Density-matrix conditions for pentadienal in the Hubbard model

The molecule is C₅H₆O, with the SMILES C=CC=CC=O. Its six heavy atoms, numbered in that order, have one π orbital each, and the five bonds are 1–2–3–4–5–6. The Hamiltonian is H = −t Σ hᵢⱼ + Σ εᵢnᵢ + U Σ nᵢ↑nᵢ↓, where hᵢⱼ = Σσ (c†ᵢσ cⱼσ + h.c.) hops along a bond. Here t = 1 and U = 8, so energies are in units of t. The site energy εᵢ is −1 on oxygen 6, and 0 elsewhere.

We bound E₀, the lowest energy of this finite lattice model with six π electrons and any spin, by minimizing ⟨H⟩ under conditions that every two-electron density matrix obeys. The dual solutions are verified in interval arithmetic.

Bounds are rounded outwards (lower ones down, upper ones up). Gaps, gains and their percentages come from the printed numbers.

The Hückel levels are −1.942, −1.497, −0.709, 0.241, 1.136 and 1.771, so six free electrons close a shell below a gap of 0.950. The best determinant found, which breaks spin symmetry with |n↑ − n↓| up to 0.97, gives E₀ ≤ −2.2379 and a Lanczos vector of spin 0 over 400 determinants gives E₀ ≤ −2.7743, a correlation energy of 0.5364.

Averaged over spin rotations, the one- and two-electron density matrices have 372 distinct entries, which fix ⟨H⟩ and are tied by ⟨Σnᵢ⟩ = 6 and ⟨c†c(Σnᵢ − 6)⟩ = 0. Condition D asks for ⟨A†A⟩ ≥ 0 for every combination A of products cc, which gives blocks of 21 singlet and 15 triplet pairs. Alone, it lets all 15 electron pairs take the ground state of two electrons with the one-body terms divided by 5. That energy is at least −0.6908 for a singlet and −0.6878 for a triplet, so E₀ ≥ 15×(−0.6908) = −10.3620. This puts 4.26 electrons in one orbital.

Q does the same for c†c†, and G for c†c less a constant, with 36 charge and 36 spin operators. T1 and T2 ask for ⟨A†A + AA†⟩ ≥ 0 with A made of ccc or of c†cc, in which three-electron terms cancel; T2 has 216 spin-½ and 90 spin-3/2 operators.

conditions | largest block | seconds | E₀ ≥ | gap/correlation energy
DQ | 21 | 0.2 | −4.200 | 266%
DG | 36 | 0.4 | −3.013 | 45%
DQG | 36 | 0.5 | −2.9790 | 38%
DQG + T1 | 70 | 1.0 | −2.8039 | 5.5%
DQG + T2 terms within a bond | 36 | 0.6 | −2.9439 | 32%
DQG + T2 terms on any two atoms | 96 | 1 | −2.8034 | 5.4%
DQG + T1 + T2 | 216 | 6.8 | −2.7825 | 1.5%

The optima found violate the missing conditions by these lowest eigenvalues, for A with a unit vector of coefficients over distinct products of spin orbitals.

optimum | Q (singlet, triplet) | G (charge, spin) | T1 (spin ½, 3/2) | T2 (spin ½, 3/2)
D | −1.9, −1.9 | −5.0, −8.5 | −2.0, −2.0 | −8.5, −8.5
DQ | imposed | −0.74, −0.72 | −0.22, −0.16 | −0.80, −0.72
DG | −0.033, −0.0089 | imposed | −0.10, −0.052 | −0.14, −0.10
DQG | imposed | imposed | −0.093, −0.036 | −0.13, −0.096
DQG + T1 | imposed | imposed | imposed | −0.025, −0.028

A most violated T2 operator at the DQG optimum has 6%, 67% and 27% of its weight on one, two and three atoms. Of the 0.1965 that T1 and T2 gain together, T1 alone brings 89% and T2 within bonds 18%. Taking one block out of DQG lowers its unrounded bound by 0.168 for G's spin block, 0.058 for G's charge block, 0.032 for Q's singlets and 0.019 for D's singlets, and by under 0.001 for D's triplets or Q's triplets. Some of the uncertified optimal moments compare with the trial state's as follows.

moment | DQ | DQG | all five | trial state
⟨n₁⟩ | 0.998 | 1.000 | 1.000 | 1.000
⟨n₂⟩ | 0.999 | 0.999 | 1.000 | 1.000
⟨n₃⟩ | 0.997 | 0.999 | 1.000 | 1.000
⟨n₄⟩ | 0.998 | 0.997 | 0.999 | 0.999
⟨n₅⟩ | 0.990 | 0.991 | 0.989 | 0.989
⟨n₁↑n₁↓⟩ | 0.030 | 0.023 | 0.025 | 0.025
⟨n₂↑n₂↓⟩ | 0.031 | 0.037 | 0.038 | 0.037
⟨n₃↑n₃↓⟩ | 0.031 | 0.037 | 0.037 | 0.036
⟨n₄↑n₄↓⟩ | 0.032 | 0.036 | 0.036 | 0.036
⟨n₅↑n₅↓⟩ | 0.027 | 0.034 | 0.033 | 0.033
⟨h₁₂⟩ | 1.281 | 0.771 | 0.808 | 0.822
⟨h₂₃⟩ | 0.482 | 0.629 | 0.495 | 0.467
⟨h₃₄⟩ | 1.190 | 0.747 | 0.762 | 0.771
⟨h₄₅⟩ | 0.485 | 0.629 | 0.495 | 0.466
⟨h₅₆⟩ | 1.280 | 0.780 | 0.818 | 0.833
⟨S₁·S₂⟩ | −1.437 | −0.579 | −0.605 | −0.621
⟨S₂·S₃⟩ | −0.282 | −0.379 | −0.263 | −0.239
⟨S₃·S₄⟩ | −1.266 | −0.521 | −0.539 | −0.556
⟨S₄·S₅⟩ | −0.285 | −0.377 | −0.261 | −0.237
natural occupation 2 | 1.687 | 1.486 | 1.463 | 1.461
natural occupation 3 | 1.655 | 1.250 | 1.282 | 1.294
natural occupation 4 | 0.345 | 0.751 | 0.720 | 0.708
natural occupation 5 | 0.313 | 0.514 | 0.536 | 0.538

As the electron number N varies, the first three rungs give these lower bounds.

N | best determinant | trial spin | E₀ ≤ | DQ | DG | DQG | last gap/correlation energy
4 | −3.983 | 0 | −4.667 | −5.516 | −4.920 | −4.895 | 33%
5 | −3.188 | 1/2 | −4.029 | −5.535 | −4.698 | −4.576 | 65%
6 | −2.2379 | 0 | −2.7743 | −4.200 | −3.013 | −2.9790 | 38%
7 | 4.376 | 1/2 | 3.714 | 2.134 | 1.510 | 3.147 | 86%
8 | 11.445 | 0 | 10.656 | 9.698 | 7.533 | 10.387 | 34%